Finite-size gap criteria for an AKLT chain with uniaxial anisotropy

On an infinite chain with the spin-1 states |+⟩, |0⟩, |−⟩, Ω has amplitudes ⋯A(s₁)A(s₂)⋯, where
A(+) = [[0,4], [0,0]]
A(0) = [[1,0], [0,−1]]
A(−) = [[0,0], [−1,0]]
In H = Σhᵢ, each h projects 2 adjacent sites on the kernel of their density matrix in Ω. Bound the bulk gap Δ.

All bounds are rounded outwards (lower ones down, upper ones up). The percentage width comes from the printed bounds, as does the percentage after “at least”, which is rounded down.

The entries of A(s₁)A(s₂) give the 2-site states that occur in Ω:
(1,1): −4|+−⟩ + |00⟩
(1,2): −4|+0⟩ + 4|0+⟩
(2,1): |0−⟩ − |−0⟩
(2,2): |00⟩ − 4|−+⟩
They span 4 of 9 dimensions. Products of length 2 span all 2×2 matrices and 3 sites have exactly 4 zero-energy states. So on any longer stretch those differ only by their end indices, and Ω is the infinite chain's only one. The range of h is the orthogonal complement, spanned by these orthogonal vectors (squared norms in brackets):
φ₁ = |++⟩ (1)
φ₂ = |−−⟩ (1)
φ₃ = |+0⟩ + |0+⟩ (2)
φ₄ = |+−⟩ + 4|00⟩ + |−+⟩ (18)
φ₅ = |0−⟩ + |−0⟩ (2)

H² is H plus anticommutators, and only those of overlapping terms can be negative. Projectors obey {h₁,h₂} ≥ −c(h₁ + h₂), where c² is the largest eigenvalue x < 1 of h₁h₂. Its distinct blocks with such an x above 0, with the inner products of the unnormalized vectors:
φ₁|0⟩, φ₃|+⟩ against |0⟩φ₁, |+⟩φ₃: [[0,1], [1,1]]; (4x − 1)(x − 1) = 0; x = 1/4
φ₁|−⟩, φ₃|0⟩, φ₄|+⟩ against |−⟩φ₁, |0⟩φ₃, |+⟩φ₄: [[0,0,1], [0,1,4], [1,4,1]]; (324x − 1)(4x − 1)(x − 1) = 0; x = 1/4
φ₃|−⟩, φ₄|0⟩, φ₅|+⟩ against |−⟩φ₃, |0⟩φ₄, |+⟩φ₅: [[0,1,1], [1,16,1], [1,1,0]]; (324x − 49)(4x − 1)(x − 1) = 0; x = 1/4
So c ≤ 1/2: H² ≥ (1 − 2c)H just fails.

Finite-size criteria. Let εₘ be the least nonzero level of m consecutive terms. Here ε₆ ≥ 0.1980, so for weights wⱼ the translates of (Σwⱼhⱼ)² sum to at least ε₆(Σwⱼ)²H/6, by Cauchy–Schwarz. That sum counts the products of terms n apart with weight qₙ = Σwⱼwⱼ₊ₙ. Compared with q₁H², it lacks only products of commuting terms, which are ≥ 0, and h² = h bounds its excess.
Knabe's flat weights: w = (1, 1, 1, 1, 1, 1), q = (6, 5, 4, 3, 2, 1), so 5H² + H ≥ (6²/6)·0.1980H, and Δ ≥ 0.0376.
Gosset and Mozgunov's j(m + 1 − j): w = (3, 5, 6, 6, 5, 3), q = (140, 126, 96, 61, 30, 9), so 126H² + 14H ≥ (28²/6)·0.1980H, and Δ ≥ 0.0942.

The transfer map E(X) = ΣA(s)XA(s)ᵀ is [[1,16], [1,1]] on X₁₁,X₂₂ and −1 on X₁₂ (likewise transposed). From (x + 3)(x + 1)²(x − 5) = 0 its top eigenvalue is λ = 5, with left eigenvector L = diag(1, 4) and right R = diag(4, 1). The next in modulus is −3, so the correlation length is 1.96.

Upper bound. Superpose, with phases zˣ = e^(ikx), the states in which site x has B in place of A, where B(+) = 0, B(0) = e₂₂, B(−) = e₂₁ in matrix units eᵢⱼ. A term of H feels only the copies with B under it, and each φ with N ≠ 0 contributes:
φ | N = ⟨φ|BA + zAB⟩ | tr(N†LNR)/‖φ‖²
φ₃ | 4ze₁₂ | 8
φ₄ | 4ze₁₁ − 4ze₂₂ | 64/9
φ₅ | −ze₂₁ | 8
The sum 208/9, over λ²tr(LR) = 200, is the energy per site: 26/225 at k = π. Less their component −1/2 along Ω, copies 0,1,2,3 sites apart overlap by 1/4, −3/20, 9/100, −27/500, and the Fourier sum of all overlaps is the squared norm per site, 1. So Δ ≤ 26/225. The single mode Σₓe^(ikx)(Oₓ − ⟨O⟩)Ω with O = Sᶻ and k = π gives 26/225. Optimizing B on 1, 2, 3, 4, 5 sites (8, 24, 72, 216, 648 parameters, 2 s) gives Δ ≤ 26/225, 0.11434, 0.11431, 0.11431, 0.11431 at k = π.

The lower bounds from each length follow. A semidefinite program also finds a γ for which H² − γH splits into positive m-term pieces and positive distant products, so Δ ≥ γ.
m | largest matrix | εₘ ≥ | Knabe | Gosset–Mozgunov | unknowns in the program | γ | seconds
2 | 7 | 1/2 | none | none | 5 | none | 0.02
3 | 19 | 0.3527 | 0.0290 | 0.0731 | 59 | 0.1064 | 0.07
4 | 51 | 0.2733 | 0.0310 | 0.0872 | 525 | 0.11363 | 0.3
5 | 141 | 0.2269 | 0.0336 | 0.0919 | 4407 | 0.11395 | 21
6 | 393 | 0.1980 | 0.0376 | 0.0942 | – | not run | 0.4

So 0.11395 ≤ Δ ≤ 0.11431, a width of 0.31% of the upper bound. The level ε₆ exceeds Δ by at least 73%.

Multiplying A(0) by t and rebuilding h gives these brackets, from γ on 4 terms and B on 4 sites:
t | correlation length | Δ
1/3 | 18.0 | 0.00154 to 0.00155
1/2 | 7.99 | 0.00776 to 0.00778
1 | 1.96 | 0.113 to 0.115
2 | 1.44 | 0.177 to 0.189
3 | 2.72 | 0.0468 to 0.0631